Ground-state bootstrap of two coupled Kerr oscillators with two-photon driving

Bosonic modes a and b have, with no cut-off on the number of quanta,
  H = a†²a² + 2a†a + 0.5(a†² + a²) + b†²b² + 2b†b + 0.5(b†² + b²) − 2(a†b + b†a) + 0.5(a†b† + ab).
Bound its lowest eigenvalue E₀ on both sides.

Bounds, including derived ones, are rounded outwards (lower ones down, upper ones up). Widths and growth factors come from the printed numbers, and keep two significant digits.

Means are taken in a ground state, averaged over (a, b) → (−a, −b), (a, b) → (b, a) and complex conjugation, so they are real. The equations of motion are
  [a, H] = 2a†a² + a† + 2a + 0.5b† − 2b
  [b, H] = 2b†b² + 0.5a† − 2a + b† + 2b
Stationarity, ⟨[O, H]⟩ = 0, gives
  O = a²: 4⟨a†a³⟩ + 6⟨a²⟩ + 2⟨a†a⟩ − 4⟨ab⟩ + ⟨b†a⟩ + 1 = 0
  O = ab: 2⟨a†a²b⟩ + 2⟨b†ab²⟩ − 2⟨a²⟩ + 0.5⟨a†a⟩ + 4⟨ab⟩ + 2⟨b†a⟩ − 2⟨b²⟩ + 0.5⟨b†b⟩ + 0.5 = 0
  O = b²: 4⟨b†b³⟩ − 4⟨ab⟩ + ⟨b†a⟩ + 6⟨b²⟩ + 2⟨b†b⟩ + 1 = 0
No operator lowers the ground energy, so ⟨O†[H, O]⟩ ≥ 0:
  O = a: −2⟨a†²a²⟩ − ⟨a²⟩ − 2⟨a†a⟩ − 0.5⟨ab⟩ + 2⟨b†a⟩ ≥ 0
  O = a†: 2⟨a†²a²⟩ + ⟨a²⟩ + 6⟨a†a⟩ + 0.5⟨ab⟩ − 2⟨b†a⟩ + 2 ≥ 0
  O = a†a: −2⟨a²⟩ − 0.5⟨ab⟩ + 2⟨b†a⟩ ≥ 0
  O = a†b: 2⟨a†²b†a²b⟩ − 2⟨a†b†²ab²⟩ − 0.5⟨a†a²b⟩ + 2⟨a†b†a²⟩ + ⟨b†a²b⟩ − ⟨a†ab²⟩ + 4⟨a†b†ab⟩ + 0.5⟨b†ab²⟩ − 2⟨b†²ab⟩ − 2⟨b†²b²⟩ − ⟨ab⟩ + 2⟨b†a⟩ − ⟨b²⟩ ≥ 0

For a short certificate, H equals −1.19 + Σ v†Gv, where the positive pivots of G's Gaussian elimination show that it is a sum of squares:
  v = (b², a², 1), G = [1, 0, 0.75; 0, 1, 0.75; 0.75, 0.75, 1.126], pivots ≈ 1.0, 1.0, 0.0010
    v†Gv = a†²a² + b†²b² + 0.75(a†² + a²) + 0.75(b†² + b²) + 1.126
  v = (a − b, a† − b†), G = [1.968, −0.25; −0.25, 0.032], pivots ≈ 2.0, 2.4×10⁻⁴
    v†Gv = −0.25(a†² + a²) + 2a†a + 0.5(a†b† + ab) − 2(a†b + b†a) − 0.25(b†² + b²) + 2b†b + 0.064
So E₀ ≥ −1.19.

By themselves, squares O†O with O above degree 2 add nothing, since their leading terms can't cancel. They count in the rows that impose both ⟨O†O⟩ ≥ 0 and ⟨O†[H, O]⟩ ≥ 0. The table has the least and greatest ⟨H⟩ that the constraints allow, for all O up to a degree, from exactly checked semidefinite duals. The width between them is relative to 0.0414, the best upper bound's gain over the best coherent state, whose energy is about −1.125.

constraints | free moments | lower | upper | width | seconds
squares only | 15 | −1.1707 | none | — | 0.05
both, degree 2 | 21 | −1.1687 | −0.6532 | 12 | 0.1
both, degree 3 | 44 | −1.166470 | −1.1630 | 0.084 | 0.4
both, degree 4 | 78 | −1.1664082877 | −1.1638 | 0.063 | 2

A trial state with 30 oscillator states a mode gives E₀ ≤ −1.1664082869. With constraints left out at degree 4, each bound's distance from the opposite end of the best interval, [−1.1664082877, −1.1664082869], grows by the factor in brackets:

restriction | lower | upper
O above degree 2 only annihilates | −1.16668 (×3.4×10⁵) | −1.1584 (×3.1)
O above degree 2 has at most one creation operator | −1.166423 (×18000) | −1.1637 (×1.0)
no O above degree 2 mixes modes | −1.166435 (×33000) | −1.1595 (×2.6)
⟨O†[H, O]⟩ ≥ 0 only to degree 3, stationarity kept | −1.166408298 (×14) | −1.1638 (×1.0)
⟨O†O⟩ only to degree 3 | −1.16640850 (×270) | −1.1637 (×1.0)

With ⟨H⟩ at most the trial state's energy, the constraints bound other means, beside uncertified values.

mean of | certified at degree 4 | an optimum with squares only
a†a | [0.72774, 0.72775] | 0.80
a†²a² | [0.55773, 0.55774] | 0.56
a†² + a² | [−1.48641, −1.48640] | −1.48
a†b + b†a | [1.44063, 1.44065] | 1.58
a†b† + ab | [−1.65030, −1.65029] | −1.66
a†b†ab | [0.68172, 0.68173] | 0.70

The best coherent state, rounded to a = −0.9i and b = −0.9i, gives E₀ ≤ −1.1178. The ratio ⟨a†²a²⟩/⟨a†a⟩² is in [1.0530, 1.0532], so the quanta are bunched. The variance of a + a† is in [0.9690, 0.9691], below the vacuum's 1. The covariance of a†a and b†b is positive, in [0.15209, 0.15213].